Weighted clusters for the spin-1 bilinear-biquadratic model on the stacked triangular lattice, J = (−1, −0.5), b = 1.5

Spins 1 sit on the infinite stacked triangular lattice (identical layers directly above each other). Its 3D cell has one site (A), and A(1,0,0) is A shifted by (1,0,0) cells. Each cell's four bonds form two symmetry classes:
class 1, J₁ = −1: A–A(1,0,0), A–A(0,1,0), A–A(1,−1,0) (in a layer, making sheets)
class 2, J₂ = −0.5: A–A(0,0,1) (between layers, making chains)
H = Σ J [Sᵢ·Sⱼ + b (Sᵢ·Sⱼ)²] counts each bond once, with b = 1.5 and ħ = 1. Bound the ground-state energy per site, e.

Bounds are rounded outwards (lower ones down, upper ones up), and a tiny safety margin can shift even round values. Gaps and percentages come from the printed numbers.

Let c₁, c₂ be the means of ⟨S·S⟩ over each class and q₁, q₂ those of ⟨(S·S)²⟩ over each class. Then e = −3c₁ − 0.5 c₂ − 4.5 q₁ − 0.75 q₂. One bond has S·S = −2, −1, 1 at total spin 0, 1, 2, with levels −4, −0.5, −2.5 in class 1; −2, −0.25, −1.25 in class 2. Term by term, e ≥ −3 × 4 − 2 = −14.0000.

Any state bounds e from above. These repeat a unit along the given cell vectors, perhaps with commuting or disjoint gates on top, so that interval arithmetic can evaluate them on the infinite lattice.
optimized unit | repeated by | e ≤
one unentangled spin | (1,0,0) (0,1,0) (0,0,1) | −10.5 + 10⁻⁶
one 10-site cluster | (2,0,−1) (1,−2,1) (0,2,1) | −10.5689
one 10-site cluster joined by two 3-site and one 2-site gate | (2,0,−1) (1,−2,1) (0,2,1) | −10.5973

For Anderson's cluster bound, spread one cell's total couplings, −3 for c₁, −0.5 for c₂, −4.5 for q₁ and −0.75 for q₂, over the matching terms in a cluster, to make an operator W. Averaged over its symmetry copies, ⟨W⟩ = e in the ground state, so e ≥ λ for its lowest eigenvalue λ. The weights can be tuned, and other terms added with weights that cancel over equivalent places, since neither changes that average. These are six of 27 clusters tried with tuned weights, each the best trade-off of bound and simplicity in its size range, except V, picked as a weaker contrast:
I, a class-2 bond with two of its 14 neighbours: A, A(0,0,1), A(0,−1,0), A(−1,1,0)
II, a class-2 bond with three of its 14 neighbours: A, A(0,0,1), A(−1,0,0), A(0,−1,0), A(−1,1,0)
III, a class-2 bond with five of its 14 neighbours: A, A(0,0,1), A(−1,0,0), A(0,−1,0), A(−1,1,0), A(0,1,0), A(1,−1,0)
IV, a class-2 bond with six of its 14 neighbours: A, A(0,0,1), A(−1,0,0), A(0,−1,0), A(−1,1,0), A(0,1,0), A(1,−1,0), A(1,0,0)
V, a class-1 bond with two of its twelve neighbours and four further sites: A, A(1,0,0), A(−1,0,0), A(2,0,0), A(−1,0,1), A(−1,0,−1), A(2,0,1), A(2,0,−1)
VI, A with its eight neighbours: A, A(0,0,1), A(0,0,−1), A(1,0,0), A(−1,0,0), A(0,1,0), A(0,−1,0), A(1,−1,0), A(−1,1,0)

The table has certified lower bounds on e, with the number of free weights in brackets. The gap is from a row's best bound to the best trial state's energy, relative to 3.5973, that state's depth below the infinite-temperature energy −7.
cluster | sites | bonds by class | equal weights | tuned weights | added pair terms | added four-site terms | gap | seconds
I | 4 | 2+1 | −11.7501 | none free | none free | none free | 32% | <0.1
II | 5 | 5+1 | −11.3310 | −11.2917 (4) | −11.2837 (6) | −11.2837 (7) | 19% | 0.2
III | 7 | 9+1 | −11.1217 | −11.0249 (8) | −11.0219 (16) | −11.0219 (47) | 12% | 2
IV | 8 | 12+1 | −11.1190 | −11.0001 (2) | none free | none free | 11% | 0.5
V | 8 | 3+4 | −11.6020 | −11.4832 (2) | −11.4801 (4) | none free | 25% | 0.6
VI | 9 | 12+2 | −10.9979 | −10.9164 (2) | none free | not run | 8.9% | 2
On VI, tuned weights close 20% of the gap from −10.9979 and added pair terms none. The 7 sites of III beat the 8 of V by 0.4582.

Number the sites of VI from 1 to 9. Each row's terms share its weight evenly.
for | terms | equal weight | mean in a ground state of that W | tuned weight
c₁ | 1–4, 1–5, 1–6, 1–7, 1–8, 1–9 | −1.5 | −0.229 | −4.5
c₁ | 4–6, 4–8, 5–7, 5–9, 6–9, 7–8 | −1.5 | −0.485 | 1.5
c₂ | 1–2, 1–3 | −0.5 | −0.269 | −0.5
q₁ | 1–4, 1–5, 1–6, 1–7, 1–8, 1–9 | −2.25 | 2.212 | −6
q₁ | 4–6, 4–8, 5–7, 5–9, 6–9, 7–8 | −2.25 | 2.464 | 1.5
q₂ | 1–2, 1–3 | −0.75 | 2.245 | −0.75
Equal weights let q₁ be 2.212 on 1–4 but 2.464 on the equivalent 4–6. Tuning gives these two terms the weights −1.0 and 0.25, and both means become 2.264 in a mixture of the tuned W's lowest states. For total Sᶻ = 0, 1, 2, 3, 4, W's lowest levels are −10.9171, −10.9171, −10.8542, −10.7604, −10.5990, and no other sector goes below the least of them. With these rounded weights, interval Cholesky factorization proves W ≥ −10.9171, so e ≥ −10.9171. The table's −10.9164 comes from a separate certificate, with the weights tuned to seven decimals.

The best lower bound is the table's entry for VI with tuned weights, whose certificate isn't printed. So −10.9164 ≤ e ≤ −10.5973, which is 0.0973 to 0.4164 below the unentangled state's −10.5. Diagonalizing 12 sites with periods (2,0,1) (2,−2,−1) (0,2,−1) gives an uncertified −10.8456.
uncertified mean | optimum of cluster VI | best trial state | difference × coefficient in e
c₁ | −0.2664 | −0.1204 | −0.4380
c₂ | −0.1601 | 0.0000 | −0.0801
q₁ | 2.2643 | 2.1067 | 0.7092
q₂ | 2.1417 | 1.9712 | 0.1279
The last column adds up to 0.3190, which differs from cluster VI's gap of 0.3191 owing to rounding.

Retuning cluster IV, without added terms, at other values of b gives these bounds, beside its uncertified means:
b | e ≥ | c₁ | c₂ | q₁ | q₂
0 | −3.5001 | 1.00 | 1.00 | 1.00 | 1.00
0.5 | −5.2501 | 1.00 | 1.00 | 1.00 | 1.00
1 | −7.0001 | 0.21 | 0.21 | 1.79 | 1.79
2 | −15.0001 | −0.29 | −0.29 | 2.29 | 2.29
2.5 | −19.0001 | −0.29 | −0.29 | 2.29 | 2.29
3.5 | −27.0001 | −0.29 | −0.29 | 2.29 | 2.29
Used as a trial state at another b, the original ground state has energy e + (−3q₁ − 0.5 q₂)(b − 1.5), which can't be below that row's bound. Since e ≤ −10.5973, b = 3.5 gives 3q₁ + 0.5 q₂ ≤ (−27.0001 + 10.5973)/(−2) ≤ 8.202 and b = 1 gives 3q₁ + 0.5 q₂ ≥ (−7.0001 + 10.5973)/0.5 ≥ 7.194.